Replacing the long-range repulsion in a 10-dot piece of the square lattice by a short-range lower bound

The dots, with one orbital each, lie on a square grid:

     1   2
 3   4   5
     6   7   8
     9  10

The 12 nearest-neighbour bonds are 1–2, 3–4–5, 6–7–8, 9–10, 1–4, 2–5, 4–6, 5–7, 6–9 and 7–10. The Hamiltonian is H = −t Σ hᵢⱼ + U Σ nᵢ↑nᵢ↓ + Σ Vᵢⱼnᵢnⱼ, where hᵢⱼ = Σσ (c†ᵢσ cⱼσ + h.c.) hops along a bond. Here t = 1 and U = 6, so energies are in units of t. The last sum has each pair of dots once. At r spacings apart, Vᵢⱼ is 3/r rounded to 0.01.

E₀ is the lowest energy of this finite extended Hubbard model with three electrons. How much of the repulsion can a short-range model keep, while staying below it as an operator?

Bounds are rounded outwards (lower ones down, upper ones up), and the uniform repulsion W is rounded down. Errors come from the printed numbers.

Up to one-body terms the repulsion is ½Σᵢⱼ Vᵢⱼnᵢnⱼ, with Vᵢᵢ = U. Its rows for inequivalent dots are:
dot 1: 6.00, 3.00, 2.12, 3.00, 2.12, 1.50, 1.34, 1.06, 1.00, 0.95
dot 2: 3.00, 6.00, 1.34, 2.12, 3.00, 1.34, 1.50, 1.34, 0.95, 1.00
dot 3: 2.12, 1.34, 6.00, 3.00, 1.50, 2.12, 1.34, 0.95, 1.34, 1.06
dot 4: 3.00, 2.12, 3.00, 6.00, 3.00, 3.00, 2.12, 1.34, 1.50, 1.34
dot 5: 2.12, 3.00, 1.50, 3.00, 6.00, 2.12, 3.00, 2.12, 1.34, 1.50

Put xᵢ = nᵢ − ρᵢ, with ρ = (0.39, 0.39, 0.14, 0.33, 0.25, 0.25, 0.33, 0.14, 0.39, 0.39) rounded from the symmetry-averaged density of H's numerical ground state, so that Σxᵢ = 0; all eigenvalues below are on such neutral vectors. If V − W is positive semidefinite on them, dropping ½x·(V − W)x can only lower the energy. This is Onsager's argument, and it leaves the repulsion W and a one-body potential. The simpler model's ground state, tried in the full H, also gives an upper bound. A uniform on-site W can be as large as V's least eigenvalue, 1.680, whose charge pattern is (0.22, −0.25, 0.06, −0.46, 0.42, 0.42, −0.46, 0.06, −0.25, 0.22). With W = 1.67, the dropped term's mean in H's numerical ground state is spread over V's eigenvectors as follows.

eigenvalue v | ⟨x²⟩ along it | ½(v − 1.67)⟨x²⟩
1.680 | 0.3152 | 0.002
2.269 | 0.3401 | 0.102
2.599 | 0.2978 | 0.138
3.103 | 0.2588 | 0.185
3.118 | 0.3080 | 0.223
4.263 | 0.1860 | 0.241
4.715 | 0.1907 | 0.290
6.331 | 0.1510 | 0.352
8.607 | 0.0929 | 0.322

A small semidefinite program then chooses, for each of three ranges, a W that is positive semidefinite on neutral vectors and makes that mean nearly least, and V − W ⪰ 0 is checked exactly after rounding. The table has one entry of each symmetry class where some W isn't 0.

dot or pair | V | W on-site | W up to one bond | W up to two bonds
1 | 6.00 | 2.44 | 3.47 | 4.68
2 | 6.00 | 2.14 | 4.12 | 4.03
3 | 6.00 | 3.81 | 2.99 | 4.48
4 | 6.00 | 1.22 | 3.19 | 4.31
5 | 6.00 | 1.44 | 2.81 | 4.41
1–2 | 3.00 | 0 | 1.03 | 1.45
1–4 | 3.00 | 0 | 0.62 | 1.56
2–5 | 3.00 | 0 | 0.77 | 1.36
3–4 | 3.00 | 0 | 0.92 | 1.49
4–5 | 3.00 | 0 | 0.29 | 1.40
4–6 | 3.00 | 0 | 0.67 | 1.42
1–3 | 2.12 | 0 | 0 | 0.88
1–5 | 2.12 | 0 | 0 | 0.71
1–6 | 1.50 | 0 | 0 | 0.25
2–4 | 2.12 | 0 | 0 | 0.54
2–7 | 1.50 | 0 | 0 | −0.01
3–5 | 1.50 | 0 | 0 | 0.14
3–6 | 2.12 | 0 | 0 | 0.74
4–7 | 2.12 | 0 | 0 | 0.50
5–6 | 2.12 | 0 | 0 | 0.63

Each interacting model's energy is certified by Cholesky factorization in every spin sector, in about 0.03 s. The best determinant found gives −0.840, which is 0.332 above the last row's upper bound. Errors are measured from that bound, as shares of this correlation energy.

W | largest eigenvalue of V − W | dropped term's mean in H's state | Σ⟨nᵢ↑nᵢ↓⟩ in the simpler model | E₀ ≥ | E₀ ≤ | lower bound's error
none (Hartree) | 8.61 | 3.643 | 0.23 | −5.541 | 0.230 | 1316%
uniform on-site | 6.94 | 1.855 | 0.11 | −3.329 | −0.730 | 650%
on-site | 6.44 | 1.442 | 0.12 | −2.794 | −0.951 | 489%
up to one bond | 3.84 | 0.580 | 0.07 | −1.820 | −1.087 | 195%
up to two bonds | 1.44 | 0.150 | 0.06 | −1.329 | −1.166 | 47%
all of V | 0.00 | 0.000 | 0.06 | −1.173 | −1.172 | –

Cutting V off in the fluctuations x, while keeping the one-body potential, isn't safe. Taking U alone or U and the bonds' Vᵢⱼ as W leaves least eigenvalues of −4.32 and −3.28 in V − W, and gives energies of about 1.479 and −0.732, both above E₀.